Two equal rooms joined by one door

The hard box 0 < x < 18, 0 < y < 8 has a thin hard wall at x = 9, open for 1 < y < 7. Bound the lowest levels of the continuum −∇².

Bounds, including those on the lowest level's shift, are rounded outwards (lower ones down, upper ones up). Gaps and the shift come from the printed numbers.

Without the wall, the first levels are 97π²/5184 = 0.1847 and 145π²/5184 = 0.27606. With the door shut, the first is 145π²/5184 = 0.27606. At energy E, the mode sin qy with q = mπ/8 has κ = √(q² − E), and with unit value at the wall and zero at both ends, its slope drops there by D = 2κ coth 9κ.

Weinstein's method lowers the levels by relaxing ψ = 0 on the wall to the single condition ∫gψ dy = 0. Take g = 1 on (0, 0.75), 6 on (0.75, 1), 6 on (7, 7.25) and 1 on (7.25, 8), so that G = ∫g sin qy dy = [1 + 5 cos(3q/4) − 6 cos(q) + 6 cos(7q) − 5 cos(29q/4) − cos(8q)]/q. At E = 0.196:

m | κ | D | G | G²/D ≤
1 | 0.20442i | −0.1127 | 1.2296 | −13.41
3 | 1.0917 | 2.183 | 3.185 | 4.65
5 | 1.913 | 3.826 | 3.857 | 3.89
7 | 2.713 | 5.426 | 3.046 | 1.71
9 | 3.5065 | 7.013 | 1.207 | 0.21
11 | 4.297 | 8.594 | −0.778 | 0.08
13 | 5.086 | 10.17 | −2.022 | 0.41
15 | 5.874 | 11.75 | −2.035 | 0.36
17 | 6.661 | 13.32 | −0.926 | 0.07
19 | 7.448 | 14.90 | 0.689 | 0.04

The modes that the table skips have G = 0. The later terms add at most 1.20, for a total of at most −0.79. A negative total means that the constraint removes the one level below E, so λ₁ ≥ 0.196. From above, let ψ solve −∇²ψ = Eψ in each room. Across the door it is piecewise linear, with 0 at the ends and 1 at 1.5, 2 at 4 and 1 at 6.5. Its transform is F = [−2 sin(q) + 8/5 sin(3q/2) + 4/5 sin(4q) + 8/5 sin(13q/2) − 2 sin(7q)]/q². At E = 0.201:

m | κ | D | F | F²D ≤
1 | 0.216304i | −0.17076 | 6.7899 | −7.872
3 | 1.0895 | 2.179 | −0.9777 | 2.083
5 | 1.9116 | 3.823 | −0.589 | 1.327
7 | 2.712 | 5.424 | −0.6606 | 2.367
9 | 3.5057 | 7.011 | −0.026 | 0.005
11 | 4.2964 | 8.593 | 0.1886 | 0.306
13 | 5.085 | 10.17 | 0.2929 | 0.873
15 | 5.873 | 11.75 | 0.0723 | 0.062
17 | 6.661 | 13.32 | −0.0563 | 0.043
19 | 7.448 | 14.90 | −0.1371 | 0.281

The modes that the table skips have F = 0. The later terms add at most 0.209, for a total of at most −0.316. This has the sign of ∫|∇ψ|² − Eψ², so λ₁ ≤ 0.201. With several functions of each kind the sums become matrices, whose negative eigenvalues count the levels. The first row below starts afresh, with a constant g on each piece of wall and a single hat function in each door, and later rows subdivide these, most finely near the wall's tips. Levels that the first row already fixes to within 0.05% are left out.

functions g, ψ | λ₁ | λ₃ | λ₅ | λ₁'s gap/shift | time
2, 1 | 0.194 to 0.210 | 0.437 to 0.456 | 0.677 to 0.739 | 20% | 70 ms
6, 5 | 0.1967 to 0.1998 | 0.4408 to 0.4445 | 0.683 to 0.703 | 3.9% | 0.1 s
12, 11 | 0.19731 to 0.19791 | 0.4415 to 0.4423 | 0.6852 to 0.6876 | 0.76% | 0.2 s
26, 23 | 0.197489 to 0.197553 | 0.4417 to 0.4418 | 0.6856 to 0.6861 | 0.082% | 0.3 s

The shift of λ₁ from the shut room is 0.07850 to 0.07858, and the table divides by the first. This shift is also the splitting from the lowest odd state, since that ignores the door.